Proving the ground-state spin of a linear bridge between formally t₂g² and t₂g⁴ ions as the hopping varies

The cluster has eight orbitals and 10 electrons, with model parameters in eV:
- ion A: orbitals xz, yz and xy at ε = −0.2, with xz and yz raised by 1; U = 4, J = 0.8
- ligand L: orbitals x and y at ε = −6; U = 3, J = 0.6
- ion B: orbitals xz, yz and xy at ε = −7.9, with xz and yz raised by 1; U = 4, J = 0.8
Each atom has Σ εᵢnᵢ + U Σ nᵢ↑nᵢ↓, plus Kanamori's (U − 5J/2)nᵢnⱼ − 2J Sᵢ·Sⱼ + J(c†ᵢ↑c†ᵢ↓cⱼ↓cⱼ↑ + h.c.) for each pair of its orbitals. The hopping −t Σσ (c†ᵢσ cⱼσ + h.c.) has t = 0.9 for A(xz)–L(x), A(yz)–L(y), B(xz)–L(x) and B(yz)–L(y).

Let H(λ) be this Hamiltonian with every hopping multiplied by λ. E(S) is the finite model's lowest energy with 10 electrons and total spin S. Which spin is lowest at each point of 1.2 ≤ λ ≤ 2.4?

Lower bounds are rounded down, intervals where the spin is proved are rounded inwards, and those that contain a crossing outwards. Percentages come from the printed intervals.

Values on a grid prove nothing in between, but each E is a minimum of functions linear in λ, and so is concave. It therefore lies above the chord through any two lower bounds, between their points, and below the straight line ⟨H(λ)⟩ of any one trial state, whose slope is that state's hopping energy per unit λ. The lower bounds below come from verified Cholesky factorizations (the numbers of multiplets are 1176 for S = 0 and 1512 for S = 1; 8.2 s in all), and the lines from the lowest state at each point, rounded upwards.

λ | E(0) ≥ | line above E(0) | E(1) ≥ | line above E(1) | other spins ≥
1.2 | −27.1075 | −24.5656 − 2.1181λ | −27.0819 | −24.5807 − 2.0842λ | −26.9879
1.35 | −27.4414 | −24.2954 − 2.3303λ | −27.4125 | −24.2771 − 2.3224λ | −27.2672
1.5 | −27.8054 | −24.0274 − 2.5185λ | −27.7778 | −23.9606 − 2.5447λ | −27.5670
1.65 | −28.1958 | −23.7669 − 2.6841λ | −28.1748 | −23.6462 − 2.7445λ | −27.8852
1.8 | −28.6096 | −23.5157 − 2.8298λ | −28.5999 | −23.3443 − 2.9197λ | −28.2201
1.9 | −28.8970 | −23.3534 − 2.9176λ | −28.8972 | −23.1525 − 3.0234λ | −28.4520
2 | −29.1929 | −23.1948 − 2.9989λ | −29.2043 | −22.9687 − 3.1177λ | −28.6903
2.4 | −30.4499 | −22.5915 − 3.2742λ | −30.5156 | −22.3042 − 3.4213λ | −29.7006

The lines above E(1) from λ = 2 and 2.4 meet at λ ≈ 2.18874, at a height of −29.7925. The nearest rival chord, under E(0), is at −29.7860 there and clears both ends too, so S = 1 on that whole interval. Between λ = 1.8 and 1.9, the chord under E(1) minus the line −23.5157 − 2.8298λ above E(0) goes from 0.00944 to −0.00488, which gives S = 0 from 1.8 up to 1.865. Between λ = 2 and 1.9, the chord under E(0) minus the line −22.9687 − 3.1177λ above E(1) goes from 0.0112 to −0.00467, which gives S = 1 from 2 down to 1.930. The points were chosen one at a time, each near the middle of a long stretch that was still open. Using every interval's chords and the lines from its two ends, they decide this much:

point added | proved | share of the range left open
1.2 and 2.4 | S = 0 on (1.2, 1.23); S = 1 on (2.3, 2.4) | 89%
2 | S = 0 on (1.2, 1.24); S = 1 on (1.98, 2.4) | 62%
1.5 | S = 0 on (1.2, 1.32) and (1.37, 1.58); S = 1 on (1.97, 2.4) | 37%
1.8 | S = 0 on (1.2, 1.32), (1.37, 1.62) and (1.7, 1.84); S = 1 on (1.95, 2.4) | 20%
1.9 | S = 0 on (1.2, 1.326), (1.363, 1.623) and (1.695, 1.893); S = 1 on (1.901, 2.4) | 9.8%
1.65 | S = 0 on (1.2, 1.326) and (1.363, 1.893); S = 1 on (1.901, 2.4) | 3.8%
1.35 | S = 0 on (1.2, 1.893); S = 1 on (1.901, 2.4) | 0.67%

The singlet and the triplet cross somewhere in 1.893 ≤ λ ≤ 1.901. At λ = 1.9 their lines' slopes are −2.9176 and −3.0234, so raising λ favours the triplet.